Do the doublet and quartet cross? 9 electrons in 6 orbitals of NF⁻ at 1.75 Å, and a second shape

NF⁻, with its nuclei 1.75 Å apart along z. We keep 9 electrons in 6 localized ROHF/cc-pVTZ orbitals of the doublet, and freeze the other 8. Filled in the mean field: 1 = σ(N–F), 2 = s(N), 3 = py(F), 4 = px(N). Half filled: 5 = py(N). Empty: 6 = σ*(N–F).
H = Σ h_pq E_pq + ½ Σ (pq|rs) (E_pq E_rs − δ_qr E_ps), where E_pq = a†_p↑ a_q↑ + a†_p↓ a_q↓. It is defined by these rounded integrals, in millihartree, with h_pq = h_qp and (pq|rs) = (qp|rs) = (rs|pq). Any others are small, and are set to zero.
h11 = −4382, h22 = −4303, h33 = −3901, h44 = −3770, h55 = −3832, h66 = −4056, h12 = −187, h16 = −3, h26 = −237, h35 = −4
(11|11) = 805, (11|22) = 366, (11|33) = 715, (11|44) = 362, (11|55) = 370, (11|66) = 518, (22|22) = 686, (22|33) = 277, (22|44) = 638, (22|55) = 649, (22|66) = 621, (33|33) = 849, (33|44) = 279, (33|55) = 292, (33|66) = 415, (44|44) = 646, (44|55) = 592, (44|66) = 578, (55|55) = 671, (55|66) = 590, (66|66) = 672
(12|12) = 19, (13|13) = 49, (14|14) = 6, (15|15) = 6, (16|16) = 140, (24|24) = 130, (25|25) = 131, (26|26) = 110, (35|35) = 13, (36|36) = 11, (45|45) = 32, (46|46) = 31, (56|56) = 32
(11|12) = 19, (11|16) = −161, (11|26) = 78, (11|35) = −39, (22|16) = 125, (22|26) = −26, (22|35) = 35, (33|12) = 4, (33|16) = −186, (33|26) = 59, (33|35) = −68, (44|12) = 11, (44|16) = 109, (44|26) = 7, (44|35) = 30, (55|12) = 11, (55|16) = 109, (55|26) = 8, (55|35) = 36, (66|12) = 20, (66|16) = 69, (66|26) = 35, (66|35) = 15
(12|16) = 12, (12|26) = 42, (13|25) = 10, (13|36) = −20, (13|56) = 8, (14|24) = 6, (14|46) = 13, (15|25) = 5, (15|36) = 4, (15|56) = 12, (16|26) = −7, (16|35) = 34, (23|25) = 12, (24|46) = 13, (25|56) = 13

H′ is for the same electrons at another shape. NF⁻, with its nuclei 2.10 Å apart along z. We keep 9 electrons in 6 localized ROHF/cc-pVTZ orbitals of the doublet, and freeze the other 8. Filled in the mean field: 1 = pz(F), 2 = s(N), 3 = py(F), 4 = px(N). Half filled: 5 = py(N). Empty: 6 = pz(N).
H′ has the same form, plus the constant −1311 for the change in the energy of the nuclei and frozen electrons:
h11 = −3747, h22 = −4158, h33 = −3668, h44 = −3611, h55 = −3670, h66 = −3827, h12 = 81, h16 = 17, h26 = −175, h35 = 8
(11|11) = 756, (11|22) = 281, (11|33) = 721, (11|44) = 275, (11|55) = 279, (11|66) = 368, (22|22) = 686, (22|33) = 240, (22|44) = 647, (22|55) = 660, (22|66) = 646, (33|33) = 847, (33|44) = 238, (33|55) = 243, (33|66) = 320, (44|44) = 658, (44|55) = 605, (44|66) = 597, (55|55) = 687, (55|66) = 609, (66|66) = 678
(12|12) = 10, (13|13) = 38, (16|16) = 84, (24|24) = 132, (25|25) = 135, (26|26) = 124, (35|35) = 5, (36|36) = 6, (45|45) = 33, (46|46) = 33, (56|56) = 33
(11|16) = 146, (11|26) = 52, (11|35) = −31, (22|16) = −107, (22|26) = −14, (22|35) = 22, (33|16) = 152, (33|26) = 45, (33|35) = −43, (44|12) = −5, (44|16) = −95, (44|26) = 4, (44|35) = 19, (55|12) = −5, (55|16) = −97, (55|26) = 5, (55|35) = 23, (66|12) = −10, (66|16) = −87, (66|26) = 22, (66|35) = 14
(12|16) = 6, (12|26) = −34, (13|25) = −4, (13|36) = 12, (14|46) = −9, (15|56) = −9, (16|35) = −17, (23|25) = 7, (24|46) = 7, (25|56) = 7

Do the lowest doublet and quartet levels change places between the two shapes? Prove the answer. Only the symmetries named below are compared. The answer is for these Hamiltonians, not the real molecule. The exact low levels and their states were computed first, by diagonalization. No proof relies on them, but they were used to pose the problem, and help to choose the symmetry, where to start and which bounds to try or keep. A ket such as |u222du⟩ is the normalized, spin-adapted configuration with those occupations n1, n2, …, where u and d are single electrons that raise and lower the running spin by ½ (Condon–Shortley phases, creators in orbital order). Numbers are shown rounded, so 0.00 need not be exactly zero, and bounds are rounded outwards. Any number whose inputs aren't all shown comes from unrounded values, and a list of the lowest or largest may stop within a tie.

Setting up
Every term of H conserves the parity of n4 and of n3 + n5. ²E₁ ≤ ²E₂ ≤ … are the levels of H on the 22 doublet configurations of 9 electrons with n4 even and n3 + n5 odd.
Measure energies from ⟨2222u0|H|2222u0⟩ = −19794. The mean field of |2222u0⟩, F_pq = h_pq + Σ_r n_r [(pq|rr) − ½(pr|rq)], has F11 = −398, F22 = −620.5, F33 = −273.5, F44 = −126, F55 = 127.5, F66 = 490, F12 = −135.5 and F35 = −14, with the rest at most 1.5 in size.
The lowest diagonal energies:
  |2222u0⟩ at 0
  ⟨2220u2|H|2220u2⟩ = 2F66 − 2F44 + (44|44) + (66|66) − 4(44|66) + 2(46|46) = 2·490 + 2·126 + 646 + 672 − 4·578 + 2·31 = 300 (px(N)² → σ*²)
  |u222du⟩ at 449, |22u220⟩ at 451
⁴E₁ ≤ ⁴E₂ ≤ … are the levels of H on the 20 quartet configurations of 9 electrons.
The lowest diagonal energies:
  ⟨222uuu|H|222uuu⟩ = F66 − F44 − (44|66) − ½(45|45) − ½(56|56) = 490 + 126 − 578 − ½·32 − ½·32 = 6 (px(N) → σ*)
  |22u2uu⟩ at 326, |22uu2u⟩ at 351, |u222uu⟩ at 351, |22uuu2⟩ at 364
Every term of H′ conserves the parity of n4 and of n3 + n5. ²E′₁ ≤ ²E′₂ ≤ … are the levels of H′ on the 22 doublet configurations of 9 electrons with n4 even and n3 + n5 odd. In the working for a level of H′, every H and integral refers to H′. The mean field of |2222u0⟩ in H′ has F11 = −206, F22 = −685.5, F33 = −220.5, F44 = −176.5, F55 = 74.5, F66 = 380.5, F12 = 66 and F35 = −10.5, with the rest at most 1.5 in size.
The lowest diagonal energies:
  |2222u0⟩ at 41
  ⟨2220u2|H′|2220u2⟩ = 41 + 2F66 − 2F44 + (44|44) + (66|66) − 4(44|66) + 2(46|46) = 41 + 2·380.5 + 2·176.5 + 658 + 678 − 4·597 + 2·33 = 169 (px(N)² → pz(N)²)
  |u222du⟩ at 301.5, |22u202⟩ at 391, |22u022⟩ at 417
⁴E′₁ ≤ ⁴E′₂ ≤ … are the levels of H′ on the 20 quartet configurations of 9 electrons.
The lowest diagonal energies:
  ⟨222uuu|H′|222uuu⟩ = 41 + F66 − F44 − (44|66) − ½(45|45) − ½(56|56) = 41 + 380.5 + 176.5 − 597 − ½·33 − ½·33 = −32 (px(N) → pz(N))
  |u222uu⟩ at 243, |u22u2u⟩ at 257, |22uuu2⟩ at 301, |22u2uu⟩ at 303

Second-order estimates
A configuration with coupling r that lies Δ higher should lower a state by the gain √(Δ²/4 + r²) − Δ/2 ≈ r²/Δ. Summed gains steer the work but prove nothing:
  ²E₁ from |2222u0⟩: 0 − 13 for |0222u2⟩ (r = 140, Δ = 1461) − 9.1 for |2022u2⟩ (r = 110, Δ = 1315) − 5.6 for the rest = −28
  ⁴E₁ from |222uuu⟩: 6 − 4.2 for |2u2uu2⟩ (r = −49, Δ = 562) − 0.91 for |u22uu2⟩ (r = 21, Δ = 486) − 1.05 for the rest = −0.2
  ²E′₁ from |2222u0⟩: 41 − 13.1 for |2022u2⟩ (r = 124, Δ = 1160) − 8.0 for |2220u2⟩ (r = 33, Δ = 128) − 6.4 for the rest = 13.5
  ⁴E′₁ from |222uuu⟩: −32 − 1.9 for |2u2uu2⟩ (r = −30, Δ = 476) − 0.21 for |u2uu22⟩ (r = 17, Δ = 1359) − 0.092 for the rest = −34

So try to prove ⁴E₁ − ²E₁ > 0, which takes a lower bound on ⁴E₁ and an upper bound on ²E₁.

A trial state for ²E₁
Let ψ be the normalized lowest state in a trial space of selected configurations, with the mean μ (an upper bound), the residual r = (H − μ)ψ and the variance σ² = |r|². Select |2222u0⟩. Then μ = 0.0 and σ² = 35400. Each addition cancels its share of σ², but brings new residuals.
Candidates to add:
  |2220u2⟩: r = 31, Δ = 300, gain 3.2, share 3%
  |2022u2⟩ (s(N)² → σ*²): r = 110, Δ = 1315, gain 9.1, share 34%
  |u2u22d⟩: r = 36.74, Δ = 1505.5, gain 0.90, share 4%
  |0222u2⟩ (σ² → σ*²): r = 140, Δ = 1461, gain 13, share 55%
This step's goal is to bring the upper bound on ²E₁ below −18.4. Steps of one configuration were tried first, but the best falls short of that. Add |2022u2⟩ and |0222u2⟩, the best two of these for μ. Then μ = −21.98 and σ² = 4630.

A lower bound on ⁴E₁
The bootstrap bounds an operator from below by writing it, at fixed electron number and spin, as a constant plus spin-summed squares |O|² = O†O of combinations of aa, a†a† or a†a (the P, Q and G conditions). Its certificates are checked exactly but not printed. The bootstrap of H itself gives ⁴E₁ ≥ −1.6. In |222uuu⟩ the squares add up to 7.6, with 7 from densities, 0.6 from spin densities, 0.2 from hole pairs and the rest from electron pairs. That includes 3.8 from 135|E_16 + 0.6E_35 − 0.5E_26 − 0.4E_21 + 0.07E_61 − 0.14 + …|².

Hence ⁴E₁ − ²E₁ ≥ −1.6 + 21.9 = 20.3, which is above 0. At the first shape the doublet is lower.

So try to prove ⁴E′₁ − ²E′₁ < 0, which takes an upper bound on ⁴E′₁ and a lower bound on ²E′₁.

A trial state for ⁴E′₁
Select |222uuu⟩. Then μ = −32.0 and σ² = 1220.

A lower bound on ²E′₁
The bootstrap of H′ itself gives ²E′₁ ≥ 15.4. Below, S_pq = ½ a†_p σ a_q is a spin density and P†_pq creates a normalized singlet pair. In |2222u0⟩ the squares add up to 25.6, with 2 from densities, 6 from spin densities, 16 from hole pairs and the rest from electron pairs. That includes 16 from 537|P†_22 + 0.5P†_11 + 0.2P†_44 + 0.2P†_55 + 0.2P†_66 + …|² and 4.0 from 190|S_16 − 0.6S_26 − 0.5S_22 + 0.3S_11 + 0.09S_55 + …|².

Hence ⁴E′₁ − ²E′₁ ≤ −32 − 15.4 = −47.4, which is below 0. At the second shape the quartet is lower. So they change places.